An organic radical with 14 nuclei, in a field

An electron spin 1/2 has H = 100 Sᶻ + Σ A S·I (model values, MHz) with 1 × ³¹P (I = 1/2, A = 6), 9 × ²H (I = 1, A = 3) and 4 × ¹H (I = 1/2, A = −2). Bound the lowest energy E at M = Sᶻ + Σ Iᶻ = −8, 0 and 4.

Bounds are rounded outwards (lower ones down, upper ones up), and the pieces' minima and the coefficients in Hψ/ψ are rounded down. Gains and percentages come from the printed bounds.

A star of bonds has no sign problem, so by Perron–Frobenius each group's total spin K is maximal in the lowest state, K = (1/2, 9, 2). Give each a piece A S·K + βSᶻ − μm, with m = Sᶻ + Kᶻ. These sum to H − μM if Σβ = 100 + 2μ, and then E ≥ μM + the sum of their minima. Their lower Breit–Rabi levels are −A/4 − μm − ½√(A²(K+½)² + 2Aβm + β²), or AK/2 ± β/2 − μm in the stretched states m = ±(K+½). With μ = 0, β = (40, 60, 0) gives E ≥ −21.724 − 43.972 − 2.000 = −67.696 at every M.

Barta's bound is E ≥ min Hψ/ψ for any ψ > 0, with the off-diagonal elements made negative. View a group as 2K qubits with n up, and take ψ = Π zⁿ. To the diagonal energy, flip-flops add −Σ|A|z(2K − n)/2 with the electron up, and −Σ|A|n/(2z) with it down.

M = −8. The basis state Sᶻ = −1/2, Kᶻ = (1/2, −6, −2) gives E ≤ −(100 + 6×1/2 − 3×6 + 2×2)/2 = −44.5. With μ = −1.82 the minima are:
  A = 6, β = 18.4, at m = 0: −1.5 − ½√(6² + 18.4²) ≥ −11.177
  A = 3, β = 82.36, at m = −13/2: −0.75 − 11.83 − ½√(28.5² − 3212.04 + 82.36²) ≥ −45.684
  A = −2, β = −4.4, at m = −5/2 (stretched): −2 + 2.2 − 4.55 ≥ −4.350
So E ≥ −11.177 − 45.684 − 4.350 + 14.56 = −46.651. With z = (5.8, 2.3, 0.32), Hψ/ψ is at least:
  electron up, Σn = 3: −43.78 + 20.4n₁ + 4.95n₂ − 0.68n₃, least at (0, 0, 3): −45.82
  electron down, Σn = 4: −37 − 3.518n₁ − 2.153n₂ − 2.125n₃, least at (1, 3, 0): −46.977
So E ≥ −46.977 by Barta. Diagonalizing 16 states certifies [−45.95574, −45.95573], with ⟨Kᶻ⟩ ≈ (0.42, −5.94, −1.99).

M = 0. The basis state Sᶻ = −1/2, Kᶻ = (1/2, 2, −2) gives E ≤ −(100 + 6×1/2 + 3×2 + 2×2)/2 = −56.5. With μ = −1.33 the minima are:
  A = 6, β = 19.24, at m = 0: −1.5 − ½√(6² + 19.24²) ≥ −11.577
  A = 3, β = 81.7, at m = 5/2: −0.75 + 3.325 − ½√(28.5² + 1225.5 + 81.7²) ≥ −44.096
  A = −2, β = −3.6, at m = −5/2 (stretched): −2 + 1.8 − 3.325 ≥ −3.525
So E ≥ −11.577 − 44.096 − 3.525 = −59.198. With z = (5.3, 5.3, 1), Hψ/ψ is at least:
  electron up, Σn = 11: −126 + 18.9n₁ + 9.45n₂, least at (0, 7, 4): −59.85
  electron down, Σn = 12: −37 − 3.567n₁ − 1.784n₂, least at (1, 11, 0): −60.191
So E ≥ −60.191 by Barta. Diagonalizing 20 states certifies [−58.43389, −58.43388], with ⟨Kᶻ⟩ ≈ (0.45, 2.02, −1.99).

M = 4. The basis state Sᶻ = −1/2, Kᶻ = (1/2, 6, −2) gives E ≤ −(100 + 6×1/2 + 3×6 + 2×2)/2 = −62.5. With μ = −1.2 the minima are:
  A = 6, β = 24, at m = 0: −1.5 − ½√(6² + 24²) ≥ −13.870
  A = 3, β = 76.6, at m = 11/2: −0.75 + 6.6 − ½√(28.5² + 2527.8 + 76.6²) ≥ −42.129
  A = −2, β = −3, at m = −5/2 (stretched): −2 + 1.5 − 3 ≥ −3.500
So E ≥ −13.870 − 42.129 − 3.500 − 4.8 = −64.299. With z = (6.26, 9.16, 1), Hψ/ψ is at least:
  electron up, Σn = 15: −233.1 + 21.78n₁ + 15.24n₂, least at (0, 11, 4): −65.46
  electron down, Σn = 16: −37 − 3.48n₁ − 1.664n₂, least at (1, 15, 0): −65.44
So E ≥ −65.46 by Barta. Diagonalizing 20 states certifies [−63.70795, −63.70794], with ⟨Kᶻ⟩ ≈ (0.48, 6.00, −1.99).

Each bound's distance from the upper end of E's enclosure, relative to that end's gain below the basis state. The last two bounds optimize a log ψ that is quadratic in the n's:
M | gain | pieces | Barta | quadratic, lower | quadratic, upper
−8 | 1.45573 | 48% | 70% | −45.9571 (0.094%) | −45.95565 (<0.01%)
0 | 1.93388 | 40% | 91% | −58.4362 (0.12%) | −58.43373 (<0.01%)
4 | 1.20794 | 49% | 145% | −63.7118 (0.32%) | −63.70770 (0.020%)